Raising a 2-RDM bound without knowing the answer: the valence electrons of MgAs at 2.03 Å

MgAs, with its nuclei 2.03 Å apart along z. We keep 7 electrons in 8 delocalized ROHF/def2-TZVP orbitals of the doublet, named by their main parts, and freeze the other 38. Filled in the mean field: 1 = s(As) + σ(Mg–As), 2 = s(As) − σ(Mg–As), 3 = πx(Mg–As). Half filled: 4 = πy(Mg–As). Empty: 5 = pz(Mg) − σ*(Mg–As), 6 = πy*(Mg–As), 7 = πx*(Mg–As), 8 = pz(Mg) + σ*(Mg–As).

H = Σ h_pq E_pq + ½ Σ (pq|rs)(E_pq E_rs − δ_qr E_ps), where E_pq = a_p†a_q + b_p†b_q, and a and b annihilate up and down electrons. Our bounds are for this finite model, defined by these rounded integrals, with h_pq = h_qp, (pq|rs) = (qp|rs) = (rs|pq) and all others zero. Repulsion integrals under 12 were replaced by their mean field. All energies are in millihartree.
h11 = −2714, h22 = −2060, h33 = −2114, h44 = −2151, h55 = −1527, h66 = −1411, h77 = −1442, h88 = −1525, h15 = −142, h18 = 265, h25 = 364, h37 = 255, h46 = 212, h58 = 251
(11|11) = 434, (11|22) = 332, (11|33) = 362, (11|44) = 372, (11|55) = 239, (11|66) = 233, (11|77) = 241, (11|88) = 292, (22|22) = 304, (22|33) = 288, (22|44) = 292, (22|55) = 242, (22|66) = 230, (22|77) = 233, (22|88) = 253, (33|33) = 341, (33|44) = 312, (33|55) = 216, (33|66) = 214, (33|77) = 235, (33|88) = 260, (44|44) = 358, (44|55) = 216, (44|66) = 228, (44|77) = 220, (44|88) = 263, (55|55) = 272, (55|66) = 234, (55|77) = 233, (55|88) = 222, (66|66) = 247, (66|77) = 221, (66|88) = 218, (77|77) = 245, (77|88) = 220, (88|88) = 241
(12|12) = 66, (13|13) = 73, (14|14) = 75, (15|15) = 27, (16|16) = 13, (17|17) = 16, (18|18) = 34, (23|23) = 20, (24|24) = 20, (25|25) = 65, (26|26) = 28, (27|27) = 27, (28|28) = 21, (34|34) = 18, (37|37) = 40, (38|38) = 16, (46|46) = 33, (48|48) = 15, (56|56) = 26, (57|57) = 25, (58|58) = 25, (67|67) = 12, (68|68) = 18, (78|78) = 17
(11|15) = 37, (11|18) = −68, (11|25) = −84, (11|37) = −62, (11|46) = −55, (11|58) = −53, (22|18) = −24, (22|25) = −50, (22|37) = −29, (22|46) = −26, (22|58) = −31, (33|15) = 25, (33|18) = −42, (33|25) = −58, (33|37) = −50, (33|46) = −36, (33|58) = −38, (44|15) = 25, (44|18) = −45, (44|25) = −63, (44|37) = −46, (44|46) = −48, (44|58) = −40, (55|12) = −20, (55|18) = −15, (55|25) = 21, (66|12) = −23, (66|25) = 15, (66|28) = −21, (77|12) = −19, (77|28) = −19, (88|12) = −19, (88|15) = 23, (88|18) = −28, (88|25) = −23, (88|37) = −14, (88|46) = −12, (88|58) = −21
(12|15) = −33, (12|25) = −30, (12|28) = 20, (12|37) = −30, (12|46) = −28, (13|17) = −24, (13|27) = −27, (13|78) = 22, (14|16) = −21, (14|26) = −27, (14|68) = 22, (15|18) = −17, (18|25) = 17, (18|37) = 21, (18|46) = 19, (18|58) = 12, (25|28) = −15, (25|37) = 37, (25|46) = 32, (25|58) = 32, (26|56) = 19, (26|68) = −16, (27|57) = 18, (27|78) = −15, (28|37) = −15, (28|46) = −14, (37|46) = 27, (37|58) = 16, (46|58) = 14

We want a good lower bound on the energy E of the lowest doublet, and will compare with a trial state only at the end. The variational 2-RDM (two-electron reduced density matrix) lower bound, or bootstrap, is a semidefinite program. Its unknowns are the one- and two-body moments (expectation values), and it minimizes ⟨H⟩ under conditions that the true state meets. The moments that it finds, the minimizer, need not be those of any state. They can be taken real, and averaged over spin rotations and the changes of orbitals' signs that leave H unchanged. For an open shell, averaging over rotations makes the program smaller but the bound weaker. We start with the sum rules ⟨N⟩ = 7, ⟨E_pq N⟩ = 7⟨E_pq⟩ and ⟨S²⟩ = ¾, and with ⟨O†O⟩ ≥ 0 for every O that removes two electrons (the P condition), adds two (Q) or moves one (G). At each step we try further conditions, going on to larger ones, up to a limit, if none gains much. We shortlist them by their results, and from that list keep the cheapest that gains at least half as much as the best.

For orbital 1, say, α1 = a1†a1, β1 = b1†b1, α1′ = 1 − α1, n1 = E11, m1 = 2 − n1, q1 = n1 − 1, S1 is its spin, and z1, s1 and d1 project on zero, single and double occupation. Numbers are computed in floating point unless they are called proved. Proved bounds are rounded outwards. Unproved energies and gains can be off by 1 in their last digit, as we round them so that they add up. Working uses the printed numbers, an expectation value given without working uses the unrounded moments, and a 0 may be a small number rounded.

Step 1. P, Q and G give −9453.572. We show a few of the moments, rounded, in units of 10⁻⁴.
moment | meaning | minimizer
m3 | holes in πx(Mg–As) | 3961
q4 | excess electrons in πy(Mg–As) | 2773
n5 | electrons in orbital 5 | 1517
m3q4 | holes in πx(Mg–As) times excess electrons in πy(Mg–As) | 3195
m2n5 | holes in orbital 2 times electrons in orbital 5 | 1896
m3n5 | holes in πx(Mg–As) times electrons in orbital 5 | 1150
S4·S5 | spin correlation of πy(Mg–As) and orbital 5 | −336
S3·S5 | spin correlation of πx(Mg–As) and orbital 5 | −224
S2·S5 | spin correlation of orbital 2 and orbital 5 | −199
E52² | a pair from orbital 2 to orbital 5 | −3262
E52E73 | electrons from orbital 2 to orbital 5 and from πx(Mg–As) to πx*(Mg–As) | −2130
E52E64 | electrons from orbital 2 to orbital 5 and from πy(Mg–As) to πy*(Mg–As) | −1693

Erdahl's T1 condition is ⟨O†O + OO†⟩ ≥ 0 for any sum O of products of three annihilators. The three-body terms cancel. T2 is like T1, but for products of a creator followed by two annihilators. The negative eigenvalues of the whole T1 matrix, over spin orbitals, add up to −4250 in those units, with most weight on products of the orbitals 257 (9%), 256 (9%), 255 (6%) and 128 (5%). Those of T2 add up to −15457, led by 4†25 (3%), 2†24 (3%), 2†23 (3%) and 3†25 (2%).

To find the numbered tests, we scan thousands of simple inequalities at the minimizer, and pick a few that it breaks, favouring short ones with a large estimated gain.

(1) X = m3 − q4, or 3 less the electrons in πx(Mg–As) and πy(Mg–As), takes integer values, so X² ≥ X.
⟨X⟩ = ⟨m3 − q4⟩ = 3961 − 2773 = 1188
⟨X²⟩ = ⟨1 + m3 + 2 z3 − s4 − 2 m3q4⟩ = 10000 + 3961 + 2(152) − 7060 − 2(3195) = 815
⟨½X(X − 1)⟩ = ½(815) − ½(1188) = −186.5, which is impossible.

(2) The spin of πy(Mg–As) can couple to orbital 2 only while that holds one electron, and S2·S4 is −¾ in a singlet and ¼ in a triplet. So S2·S4 ≤ ¼ s2.
⟨¼ s2 − S2·S4⟩ = ¼(301) − 199 ≈ −124, which is impossible.

(3) X = α5 + α6 + α7 − α2′ takes integer values, so X(X − 1) ≥ 0.
⟨½X(X − 1)⟩ = ⟨α2′ − α2′α5 − α2′α6 − α2′α7 + α5α6 + α5α7 + α6α7⟩ = 571 − 540 − 130 − 133 + 42 + 48 + 35 = −107, which is impossible.

T2′ extends T2 by letting each of its two squares add its own single annihilators, on any of the same orbitals, to O. Three sets in braces give the orbitals for each of O's three factors. We can ask that a few orbitals have a positive reduced density matrix, with only the electron numbers and spins that the other orbitals can complete. Its higher moments are new unknowns, shared with any other condition on those orbitals.
A condition's cost is its number of Lagrange multipliers: one for an equation or inequality, and r(r + 1)/2 for each spin block with r rows, which makes 6304 for P, Q and G. Its least eigenvalue is that of its matrix at the current minimizer, in the moments' units, with a row for each distinct product of operators. Its gain is the rise in the bound when we add it and solve again. A density matrix has a row for each allowed state. Higher moments are chosen to make the least eigenvalue as large as possible, even where kept conditions share them.
To search for good orbitals for a type of condition, we estimate the gains of many choices, solve with up to three of the most promising, and list the best. Other candidates may just take the orbitals of a numbered test. In all we solve with 11 conditions, and list 8.
condition | cost | least eigenvalue | gain
(2) alone | 1 | – | 0.297
(3) alone | 1 | – | 0.471
(1) alone | 1 | – | 0.195
density matrix of {2,4} | 15 | −62 | 0.297
density matrix of {2,4,5} | 105 | −17 | 0.357
T1 on {2,8}{5,8}{6,7} | 126 | −74 | 0.363
T2 on {2,5}†{2,7}{2,3,4} | 308 | −158 | 0.468
T2′ on {1,2}†{1,2}{2,5,8} | 520 | −42 | 0.443
We keep (3) alone, and the bound rises to −9453.101.

Step 2. From here on we mostly pick moments that have changed a lot, or that a test below depends on.
moment | meaning | last minimizer | minimizer
m3 | holes in πx(Mg–As) | 3961 | 3717
n5 | electrons in orbital 5 | 1517 | 1357
z2 | orbital 2 empty | 421 | 438
S2·S5 | spin correlation of orbital 2 and orbital 5 | −199 | −161
E64 | an electron from πy(Mg–As) to πy*(Mg–As) | 783 | 787

The negative eigenvalues of T1 add up to −3633, led by 128 (6%), 446 (6%), 255 (5%) and 246 (5%). Those of T2 add up to −13679, led by 4†25 (3%), 2†24 (3%), 2†23 (2%) and 1†12 (2%).

(4) The spin of πx(Mg–As) can couple to orbital 2 only while that holds one electron. So S2·S3 ≤ ¼ s2.
⟨¼ s2 − S2·S3⟩ = ¼(343) − 158 ≈ −72, which is impossible.

(5) W = 3 S2·S5 − 5 S2·S4 vanishes unless orbital 2 has an unpaired electron. If only orbital 5 has one too, W ≥ −9/4, and if only 4 has, W ≥ −5/4. If both have, W is −½ in the quartet and −3 or 4 in the doublets. So W ≥ −3 s2.
⟨3 s2 + 3 S2·S5 − 5 S2·S4⟩ = 3(343) + 3(−161) − 5(210) = −504, which is impossible.

(6) While orbital 2 holds one electron, the other orbitals have spin 0 or 1, to make ½ in all. Then S2·S = ½(S² + S2² − (S − S2)²) is ¾ or −¼. So S2·S ≤ ¾ s2.
⟨S2·S⟩ = ⟨¾ s2 + S1·S2 + S2·S3 + S2·S4 + S2·S5 + S2·S6 + S2·S7 + S2·S8⟩ = ¾(343) + 14 + 158 + 210 + (−161) + (−66) + (−53) + (−17) ≈ 342
⟨¾ s2 − S2·S⟩ = ¾(343) − 342 ≈ −85, which is impossible.

Occupation probabilities are only the diagonal of a density matrix: each pattern of up and down electrons on the orbitals gets a nonnegative probability.
We solve with 15 conditions, and list 10.
condition | cost | least eigenvalue | gain
(6) alone | 1 | – | 0.067
density matrix of {2,3} | 15 | −36 | 0.092
occupation probabilities of {2,4,5} | 36 | 0.71 | 0.000
(4) for every choice of orbitals | 56 | – | 0.437
density matrix of {2,4,5} | 105 | −17 | 0.265
T2′ on {2,5}†{2}{3,4,7} | 274 | −134 | 0.319
T2 on {2,5}†{2,7}{2,3,4} | 308 | −123 | 0.279
(5) for every choice of orbitals | 336 | – | 0.144
T1 on {2,5,6}{1,2,4,5}{1,2,4,6} | 796 | −97 | 0.762
T2 on {1,5,8}†{1,2,5}{2,5,8} | 1074 | −43 | 0.972
We keep T1 on {2,5,6}{1,2,4,5}{1,2,4,6}, and the bound rises to −9452.339.

Step 3.
moment | meaning | last minimizer | minimizer
s4 | πy(Mg–As) singly occupied | 7057 | 6634
S2·S3 | spin correlation of orbital 2 and πx(Mg–As) | 158 | 188
S2·S5 | spin correlation of orbital 2 and orbital 5 | −161 | −172
S4·S5 | spin correlation of πy(Mg–As) and orbital 5 | −321 | −155
E31E72 | electrons from orbital 1 to πx(Mg–As) and from orbital 2 to πx*(Mg–As) | 687 | 751

The negative eigenvalues of T1 add up to −3023, led by 128 (9%), 337 (6%), 237 (5%) and 127 (5%). Those of T2 add up to −11666, led by 3†25 (3%), 2†23 (3%), 1†12 (3%) and 7†37 (3%).

(7) W = S2·S5 − 2 S2·S3 vanishes unless orbital 2 has an unpaired electron. If only orbital 5 has one too, W ≥ −¾, and if only 3 has, W ≥ −½. If both have, W is −¼ in the quartet and ¼ ± ½√7 in the doublets. So, rounding down, W ≥ −(9/8) s2.
⟨(9/8) s2 + S2·S5 − 2 S2·S3⟩ = (9/8)(384) + (−172) − 2(188) = −116, which is impossible.

Three-positivity is ⟨O†O⟩ ≥ 0 for every O with terms of degree one and three, with the three-body moments as new unknowns.
We solve with 12 conditions, and list 7.
condition | cost | least eigenvalue | gain
(7) alone | 1 | – | 0.038
density matrix of {1,2,5,8} | 944 | −1.3 | 1.983
T2′ on {1,5,8}†{1,8}{1,2,5} | 981 | −32 | 0.842
T2 on {1,5,8}†{1,2,5}{2,5,8} | 1074 | −37 | 0.980
T2 on {1,2,5}†{1,2,5}{1,2,8} | 1074 | −38 | 0.584
three-positivity on {2,3,7} | 1094 | −61 | 0.367
T1 on {1,2,3}{2,7,8}{1,3,5,8} | 1396 | −49 | 0.759
We keep the density matrix of {1,2,5,8}, and the bound rises to −9450.356.

Step 4.
moment | meaning | last minimizer | minimizer
d7 | πx*(Mg–As) doubly occupied | 134 | 140
n5 | electrons in orbital 5 | 1314 | 1159
n7 | electrons in πx*(Mg–As) | 426 | 420
S4·S5 | spin correlation of πy(Mg–As) and orbital 5 | −155 | −82
E73E25 | electrons from πx(Mg–As) to πx*(Mg–As) and from orbital 5 to orbital 2 | 748 | 699

The negative eigenvalues of T1 add up to −2644, led by 235 (6%), 337 (6%), 237 (6%) and 127 (6%). Those of T2 add up to −9163, led by 3†25 (5%), 2†23 (4%), 7†37 (3%) and 7†27 (3%).

(8) The spin of πx*(Mg–As) can't pair fully with orbital 2 and πx(Mg–As) at once. They have spin j ≤ 1, and its product with a spin ½ is at least −(j + 1)/2. So S7·(S2 + S3) ≥ −s7.
⟨s7 + S2·S7 + S3·S7⟩ = 140 + (−64) + (−138) = −62, which is impossible.

Braces limit O to some orbitals. Doublet or quartet limits O to that spin.
We solve with 17 conditions, and list 10.
condition | cost | least eigenvalue | gain
density matrix of {2,3,7} | 105 | −15 | 0.645
(8) for every choice of orbitals | 168 | – | 0.079
T1 on {3}{2,3,4,7}{5,6,7,8} | 444 | −49 | 0.269
density matrix of {2,3,5,7} | 944 | −4.7 | 1.214
T2 on {1,5,8}†{1,2,5}{2,5,8} | 1074 | 0.92 | 0.000
T2 on {2,5,7}†{3,7}{2,5,7,8} | 1266 | −177 | 0.633
T2′ on {2,5,7}†{3,7}{2,3,5,8} | 1771 | −192 | 0.638
T1 on {1,2,3,4,5,7} | 2695 | −89 | 0.782
quartet T2 on {1,2,3,5,6,7} | 4095 | −65 | 0.683
T2 on {1,2,3,7}†{2,5,7}{1,2,3,5,7} | 4236 | −187 | 0.749
The last addition has cut the gain of T2 on {1,5,8}†{1,2,5}{2,5,8} from 0.980 to 0.000. We keep the density matrix of {2,3,7}, and the bound rises to −9449.711.

Step 5.
moment | meaning | last minimizer | minimizer
z1 | orbital 1 empty | 63 | 64
m2q4 | holes in orbital 2 times excess electrons in πy(Mg–As) | 437 | 259
m3q4 | holes in πx(Mg–As) times excess electrons in πy(Mg–As) | 3305 | 3416
S2·S3 | spin correlation of orbital 2 and πx(Mg–As) | 200 | 81
E72E53 | electrons from orbital 2 to πx*(Mg–As) and from πx(Mg–As) to orbital 5 | 1323 | 1126

The negative eigenvalues of T2 add up to −7454, led by 1†12 (3%), 3†25 (3%), 7†27 (2%) and 6†26 (2%).

(9) This tests the amplitude for moving two electrons from πx(Mg–As) and πy*(Mg–As) to πy(Mg–As) and πx*(Mg–As) with the T1 operators u = a3b4a6, v = b3a4a6, w = a4b4a7 and x = a3a4b4, writing (u,v) for ⟨u†v + vu†⟩.
(u,u) = ⟨α3β4α6 + α3′β4′α6′⟩ = ⟨α3′ − α3′β4 − α3′α6 + β4α6⟩ = 2005 − 1905 − 99 + 140 = 141
(v,v) = ⟨β3α4α6 + β3′α4′α6′⟩ = ⟨β3′ − β3′α4 − β3′α6 + α4α6⟩ = 2005 − 1905 − 66 + 14 = 48
(w,w) = ⟨α4β4α7 + α4′β4′α7′⟩ = ⟨1 − α4 − β4 − α7 + α4β4 + α4α7 + β4α7⟩ = 10000 − 6606 − 6606 − 209 + 3308 + 130 + 152 = 169
(x,x) = ⟨α3α4β4 + α3′α4′β4′⟩ = ⟨α3′ − α3′α4 − α3′β4 + α4β4⟩ = 2005 − 1808 − 1905 + 3308 = 1600
(u,v) = ⟨−a3†b4†b3a4⟩ = 97
(u,w) = ⟨a4†a7†a6a3⟩ = −107
(u,x) = ⟨a6†a4α3′ − a6†a4β4⟩ = 219 − 417 = −198
(v,w) = ⟨−a7†b4†b3a6⟩ = 0
(v,x) = ⟨−a6†b3†b4a3⟩ = −82
(w,x) = ⟨−a7†a3 + a7†a3α4 + a7†a3β4⟩ = −(−35) + (−50) + (−46) = −61
For O = 8u − 8v + 4w + x, (O,O) = 64(141) + 64(48) + 16(169) + 1600 − 128(97) + 64(−107) + 16(−198) − 64(0) − 16(−82) + 8(−61) = −5208, which is impossible.

(10) This tests the amplitude for moving two electrons from orbitals 1 and 2 to πy(Mg–As) and πy*(Mg–As) with the T2 operators u = b1†a1a2, v = b8†a2a8, w = b1†a3a7 and x = b1†a4a6.
(u,u) = ⟨α1β1′α2 + α1′β1α2′⟩ = ⟨β1′ − α1′β1′ + α1′α2′ − β1′α2′⟩ = 86 − 64 + 46 − 46 = 22
(v,v) = ⟨α2α8β8′ + α2′α8′β8⟩ = ⟨α8 − α2′α8 + α2′β8 − α8β8⟩ = 78 − 51 + 33 − 27 = 33
(w,w) = ⟨β1′α3α7 + β1α3′α7′⟩ = ⟨α3′ − β1′α3′ + β1′α7 − α3′α7⟩ = 2005 − 32 + 45 − 187 = 1831
(x,x) = ⟨β1′α4α6 + β1α4′α6′⟩ = ⟨1 − β1′ − α4 − α6 + β1′α4 + β1′α6 + α4α6⟩ = 10000 − 86 − 6606 − 200 + 54 + 32 + 14 = 3208
(u,v) = ⟨a1†b8†b1a8⟩ = 18
(u,w) = ⟨a3†a7†a2a1⟩ = 203
(u,x) = ⟨a4†a6†a2a1⟩ = 254
(v,w) = 0
(v,x) = 0
(w,x) = ⟨a4†a6†a7a3⟩ = 10
For O = 13u − 5v − w − x, (O,O) = 169(22) + 25(33) + 1831 + 3208 − 130(18) − 26(203) − 26(254) + 10(0) + 10(0) + 2(10) = −4620, which is impossible.

We solve with 10 conditions, and list 6.
condition | cost | least eigenvalue | gain
(9) with any coefficients | 10 | −38 | 0.107
occupation probabilities of {2,4,6} | 36 | −0.53 | 0.003
density matrix of {3,4,6,7} | 944 | −2.3 | 1.198
three-positivity on {2,4,5} | 1094 | −15 | 0.020
T2 on {1,8}†{2,6,7}{1,3,4,8} | 1476 | −26 | 0.545
T2′ on {1,2,6,8}†{1,6}{1,4,8} | 1695 | −18 | 0.218
We keep the density matrix of {3,4,6,7}, and the bound rises to −9448.513.

We stop here, at our limit of five steps.

How much is still missing? The bound has risen by 5.059, while the sum of T2's negative eigenvalues, in units of 10⁻³, has gone from −1546 to −507. But that sum can't see what T2 itself misses, so a small one doesn't mean a small gap. To know, we need an upper bound.
A configuration lists the number of electrons in each orbital. The upper bound comes from a trial state, here the lowest doublet eigenvector, at −9440.538. Its main configurations, with their weights rounded down, are 22210000 92.2%, 20212000 2.4%, 21111010 1.5%, 21201100 0.59%, 21211000 0.46%, 22010020 0.36%. So the gap was 13.034 and is now 7.975, with 39% of it closed.

These five additions cost 2790. Leaving out each addition in turn would lose 0.016, 0.912, 1.979, 0.471 and 1.198. For comparison, P, Q and G would leave 8.055 with all of T1 at a cost of 15792, or 1.316 with all of T2′ at a cost of 164856.

For the member of the multiplet with Sz = S, which S₊ annihilates, instead of the average over rotations, P, Q and G alone would cost 18200 and leave an energy gap of 8.143.

For the conditions that we kept, the Lagrange multipliers write H as a constant plus terms with nonnegative expectation values (a sum-of-squares certificate, too long to print). Rounding them and the trial state, checking in exact arithmetic and rounding the result outwards proves −9448.513 ≤ E ≤ −9440.538.
Evaluating the certificate in the trial state shows where the remaining gap is, rounded so as to add up: 0.680 in P, 0.562 in Q, 3.953 in G, 0.069 in (3), 0.891 in T1 on {2,5,6}{1,2,4,5}{1,2,4,6}, 0.801 in the density matrix of {1,2,5,8}, 0.241 in the density matrix of {2,3,7} and 0.778 in the density matrix of {3,4,6,7}.